What does it cost to align the spins of Eu⁷⁺?

The europium ion Eu⁷⁺ has 56 electrons and a fixed nucleus, with H = Σᵢ(−½∇ᵢ² − 63/rᵢ) + W (continuum, nonrelativistic, atomic units), where W sums 1/rᵢⱼ over 1540 pairs. Bound the lowest energy E(S) at total spin S = 0, 4, 8, 13, 17, 21, 23, 27 and 28, and compare it with the ground state's, E₀.

Bounds, including those on the percentage cost of full polarization, are rounded outwards (lower ones down, upper ones up). Gaps and percentages come from the printed numbers.

The Hartree–Fock determinant [Kr] 4d¹⁰ 4f⁵ 5s² 5p³ ⁹H gives E₀ ≤ −10411. A multiplet of spin S or more has a component with 28 + S electrons up and 28 − S down, which fill levels separately. Without W, shell n holds n² of each at −1984.5/n²:

S | up, by shell | down, by shell | Σ 1/(2n²) | E(S) ≥
0 | 1 + 4 + 9 + 14 | 1 + 4 + 9 + 14 | 31/8 | −15380
4 | 1 + 4 + 9 + 16 + 2 | 1 + 4 + 9 + 10 | 1541/400 | −15291
8 | 1 + 4 + 9 + 16 + 6 | 1 + 4 + 9 + 6 | 1523/400 | −15112
13 | 1 + 4 + 9 + 16 + 11 | 1 + 4 + 9 + 1 | 3001/800 | −14889
17 | 1 + 4 + 9 + 16 + 15 | 1 + 4 + 6 | 109/30 | −14421
21 | 1 + 4 + 9 + 16 + 19 | 1 + 4 + 2 | 1571/450 | −13857
23 | 1 + 4 + 9 + 16 + 21 | 1 + 4 | 171/50 | −13574
27 | 1 + 4 + 9 + 16 + 25 | 1 | 3 | −11907
28 | 1 + 4 + 9 + 16 + 25 + 1 | 0 | 181/72 | −9978

This already excludes S = 28 for the ground state. Smearing the 56 electrons to Gaussians of width s lowers their repulsion, and their difference from a screening charge (charges q shaped like exp(−r²/a²)) has a positive Coulomb energy. Dropping that square gives Onsager's inequality W ≥ Σᵢu(rᵢ) − D, with u(r) = maxₛ[Σq erf(r/√(a² + s²))/r − 1/(√(2π)s)] and D = ΣΣqq′/√(π(a² + a′²)). That leaves independent electrons, whose lowest levels we add up. In −½∇² − 63/r + u with no condition on the spin, (q, a) = (2, 0.025), (6.9, 0.075), (17.9, 0.2), (28.4, 0.61) gives D ≤ 3891.87 and, per electron, the lower bounds 1s² −1696.22, 2s² −275.12, 2p⁶ −262.88, 3s² −64.16, 3p⁶ −58.54, 3d¹⁰ −47.77, 4s² −16.00, 4p⁶ −13.76, 4d¹⁰ −9.67, 5s² −5.33, 5p⁶ −4.63, 4f² −4.59, so E₀ ≥ −6736.10 − 3891.87 ≥ −10628.

Refitting the screening for each S, and taking a determinant of that spin, brackets each excitation energy:

S | determinant | E(S) ≤ | E(S) ≥ | E(S) − E₀
0 | [Kr] 4d¹⁰ 4f⁸ 5s² | −10409 | −10628 | 0 to 219
4 | [Kr] 4d¹⁰ 4f⁵ 5s² 5p³ | −10411 | −10628 | 0 to 217
8 | [Kr] 4d⁷ 4f⁷ 5s 5p³ 5d² | −10394 | −10609 | 0 to 234
13 | [Ar] 3d¹⁰ 4s² 4p³ 4d⁵ 4f⁷ 5s 5p³ 5d⁵ 6s 6p | −10347 | −10554 | 0 to 281
17 | [Ar] 3d⁷ 4s 4p³ 4d⁵ 4f⁷ 5s 5p³ 5d⁵ 5f⁵ 6s | −10182 | −10376 | 35 to 446
21 | [Ne] 3s² 3p⁴ 3d⁵ 4s 4p³ 4d⁵ 4f⁷ 5s 5p³ 5d⁵ 5f⁷ 6s 6p² | −9939 | −10116 | 295 to 689
23 | [Ne] 3s 3p³ 3d⁵ 4s 4p³ 4d⁵ 4f⁷ 5s 5p³ 5d⁵ 5f⁷ 6s 6p³ 6d | −9793 | −9960 | 451 to 835
27 | 1s² 2s 2p³ 3s 3p³ 3d⁵ 4s 4p³ 4d⁵ 4f⁷ 5s 5p³ 5d⁵ 5f⁷ 6s 6p³ 6d⁵ | −8604 | −8730 | 1681 to 2024
28 | 1s 2s 2p³ 3s 3p³ 3d⁵ 4s 4p³ 4d⁵ 4f⁷ 5s 5p³ 5d⁵ 5f⁷ 5g 6s 6p³ 6d⁵ | −6845 | −6948 | 3463 to 3783

Here are the certificates for four of these rows. For S = 13, (q, a) = (2.8, 0.03), (10.6, 0.1), (22.2, 0.29), (19.5, 0.92) and D ≤ 3647.70 (the unrounded sum of self-energies near 104, 448, 678, 165 and cross terms near 321, 241, 66.9, 866, 252, 506). For S = 17, (q, a) = (2.8, 0.029), (9.8, 0.098), (21.1, 0.29), (21.8, 0.99) and D ≤ 3411.70 (the unrounded sum of self-energies near 108, 391, 612, 192 and cross terms near 303, 229, 69.5, 762, 242, 503). For S = 23, (q, a) = (2.6, 0.029), (9.8, 0.096), (18.5, 0.33), (23.9, 1) and D ≤ 2986.47 (the unrounded sum of self-energies near 93.0, 399, 414, 228 and cross terms near 287, 164, 70.1, 595, 263, 474). For S = 28, (q, a) = (2.7, 0.045), (9.3, 0.15), (19, 0.39), (24.2, 1.1) and D ≤ 2422.14 (the unrounded sum of self-energies near 64.6, 230, 369, 212 and cross terms near 181, 147, 67.0, 477, 229, 445). Lower bounds on the filled levels:

subshell | S = 13 | S = 17 | S = 23 | S = 28
1s | 1↑ 1↓ −1704.20 | 1↑ 1↓ −1712.75 | 1↑ 1↓ −1732.81 | 1↑ −1797.88
2s | 1↑ 1↓ −281.28 | 1↑ 1↓ −289.87 | 1↑ 1↓ −306.29 | 1↑ −339.03
2p | 3↑ 3↓ −269.20 | 3↑ 3↓ −278.08 | 3↑ 3↓ −295.08 | 3↑ −332.73
3s | 1↑ 1↓ −69.28 | 1↑ 1↓ −74.82 | 1↑ −85.68 | 1↑ −98.61
3p | 3↑ 3↓ −63.73 | 3↑ 3↓ −69.47 | 3↑ −80.76 | 3↑ −94.97
3d | 5↑ 5↓ −53.10 | 5↑ 2↓ −59.42 | 5↑ −71.80 | 5↑ −87.80
4s | 1↑ 1↓ −19.81 | 1↑ −22.40 | 1↑ −27.26 | 1↑ −32.30
4p | 3↑ −17.52 | 3↑ −20.11 | 3↑ −25.03 | 3↑ −30.38
4d | 5↑ −13.33 | 5↑ −15.93 | 5↑ −21.01 | 5↑ −26.63
4f | 7↑ −8.01 | 7↑ −10.56 | 7↑ −16.00 | 7↑ −21.27
5s | 1↑ −6.71 | 1↑ −7.46 | 1↑ −9.35 | 1↑ −11.14
5p | 3↑ −5.86 | 3↑ −6.55 | 3↑ −8.39 | 3↑ −10.21
5d | 5↑ −4.41 | 5↑ −4.97 | 5↑ −6.69 | 5↑ −8.44
5f | empty | 5↑ −3.17 | 7↑ −4.64 | 7↑ −6.03
5g | empty | empty | empty | 1↑ −3.28
6s | 1↑ −3.17 | 1↑ −3.26 | 1↑ −3.99 | 1↑ −4.40
6p | 1↑ −2.86 | empty | 3↑ −3.62 | 3↑ −4.01
6d | empty | empty | 1↑ −2.98 | 5↑ −3.30

So E(13) ≥ −6905.37 − 3647.70 ≥ −10554, E(17) ≥ −6963.49 − 3411.70 ≥ −10376, E(23) ≥ −6973.32 − 2986.47 ≥ −9960 and E(28) ≥ −4525.49 − 2422.14 ≥ −6948. As −10376 > −10411, every ground state of Eu⁷⁺ has S ≤ 16. S = 13 is not excluded: its determinant is 64 above the best one, but its gap is 207. Between neighbouring rows the bounds prove E(17) < E(21), E(23) < E(27) and E(27) < E(28).

Each gap, split by evaluating the steps in the determinant, against its exchange energy X (uncertified):

S | gap | smearing loss | dropped square | the rest | X | gap/X
0 | 219 | 95 | 121 | 3 | 228 | 0.96
4 | 217 | 94 | 122 | 1 | 227 | 0.96
8 | 215 | 92 | 120 | 3 | 227 | 0.95
13 | 207 | 89 | 115 | 3 | 226 | 0.92
17 | 194 | 83 | 109 | 2 | 220 | 0.88
21 | 177 | 74 | 100 | 3 | 214 | 0.83
23 | 167 | 70 | 94 | 3 | 213 | 0.78
27 | 126 | 51 | 74 | 1 | 195 | 0.65
28 | 103 | 37 | 64 | 2 | 180 | 0.57

From S = 0 to 28 the antiparallel pairs, which no Fermi hole keeps apart, go from 784 to 0, and the smearing loss from 42% to 21% of X. Full polarization costs between 33.2% and 35.6% of the total binding energy.